Two electrons in a prolate quantum dot

Two electrons in a trap with frequencies 3, 3 and 1 have the relative Hamiltonian H = p² + ¼[9(x² + y²) + z²] + λ/r on ℝ³, in oscillator units, with λ = 14. E₁ ≤ E₂ ≤ … are its triplet levels that are odd in z, with angular momentum 0 about that axis.

Bounds, including ρ, are rounded outwards (lower ones down, upper ones up). Gaps come from the printed numbers.

At λ = 0, the levels (i + ½) + 3(j + 1), with i odd and j = 0, 2, …, begin with 4.5 at (1, 0), 6.5 at (3, 0), 8.5 at (5, 0), 10.5 at (1, 2), 10.5 at (7, 0), 12.5 at (3, 2), 12.5 at (9, 0) and 14.5 at (5, 2). The tangent 14/r ≥ 21/3.15 − 7r²/3.15³ takes 0.8958 off each squared trap frequency, leaving modes 0.3228 and 2.8468. So E₁ ≥ 9.997 from 6.6667 + 1.5 × 0.3228 + 1 × 2.8468 and E₂ ≥ 10.643 from 6.6667 + 3.5 × 0.3228 + 1 × 2.8468.

Trial functions are rᵏ Y(l, m = 0) exp(−0.425r²), with θ the angle from the z axis and |l| ≤ k ≤ D. H sends rᵏ to [l(l + 1) − k(k + 1)]rᵏ⁻² + λrᵏ⁻¹ + (1.7k + 2.55)rᵏ + (1.5275 − 2 cos²θ)rᵏ⁺², and between l = 1, 3 and 5, cos²θ has diagonal 3/5, 23/45, 59/117 and couplings √(12/175) and √(400/6237).

Levels rise with λ, and if Eₙ₊₁ ≥ ρ, a state with mean η < ρ and variance σ² proves Eₙ ≥ η − σ²/(ρ − η). So start from E₈ ≥ 14.5, and raise λ while the Ritz value of E₇ (D = 28) stays under that.
λ | Ritz values just below η | η − σ²/(ρ − η) | from here on
4.5 | 10.44, 12.25, 12.69, 14.09 | 14.4331 − (9.0×10⁻⁵)/(14.5 − 14.4331) | E₇ ≥ 14.431
5.25 | 8.99, 10.74, 12.53, 13.02 | 14.3503 − 0.00049/(14.431 − 14.3503) | E₆ ≥ 14.344
8.25 | 8.55, 10.23, 11.93, 13.64 | 14.2349 − (1.0×10⁻⁵)/(14.344 − 14.2349) | E₅ ≥ 14.234
9.75 | 9.12, 10.80, 12.49 | 14.18740 − 0.000157/(14.234 − 14.18740) | E₄ ≥ 14.184

At λ = 14, take ρ = 14.184. On the lowest three Ritz vectors, each negative eigenvalue μ of H − ρ against (H − ρ)² gives one of Lehmann's lower bounds ρ + 1/μ, from E₃ down. E₁'s gap is relative to its Coulomb shift 6.10.
D | functions | E₃ | E₂ | E₁ | σ² for E₁ | gap | time
4 | 6 | [10.62, 18.71] | ≤ 15.204 | ≤ 11.715 | 4.7 | – | 6 ms
6 | 12 | [11.12, 16.60] | [5.08, 13.56] | ≤ 10.988 | 2.5 | – | 7 ms
8 | 20 | [11.63, 15.31] | [10.11, 12.82] | ≤ 10.719 | 1.1 | – | 10 ms
12 | 42 | [12.26, 14.24] | [10.59, 12.35] | ≤ 10.610 | 0.10 | – | 20 ms
16 | 72 | [12.36, 14.01] | [11.62, 12.30] | [10.6002, 10.6032] | 0.0043 | 0.049% | 40 ms
24 | 156 | [13.9758, 13.9827] | [12.289865, 12.289911] | [10.60301330, 10.60301394] | 2.3×10⁻⁶ | 1.0×10⁻⁵% | 0.13 s
32 | 272 | [13.9825771, 13.9825822] | [12.289908332, 12.289908352] | [10.603013883, 10.603013884] | 5.3×10⁻¹⁰ | 1.6×10⁻⁸% | 0.25 s
For E₁ alone, ρ = 10.643 would have served too. E₁'s trial state has weights 0.4058, 0.3809, 0.1579, 0.0438, 0.0095, 0.0017, 0.0003 in l = 1, 3, 5, 7, 9, 11, 13, and under 0.0001 in each other l.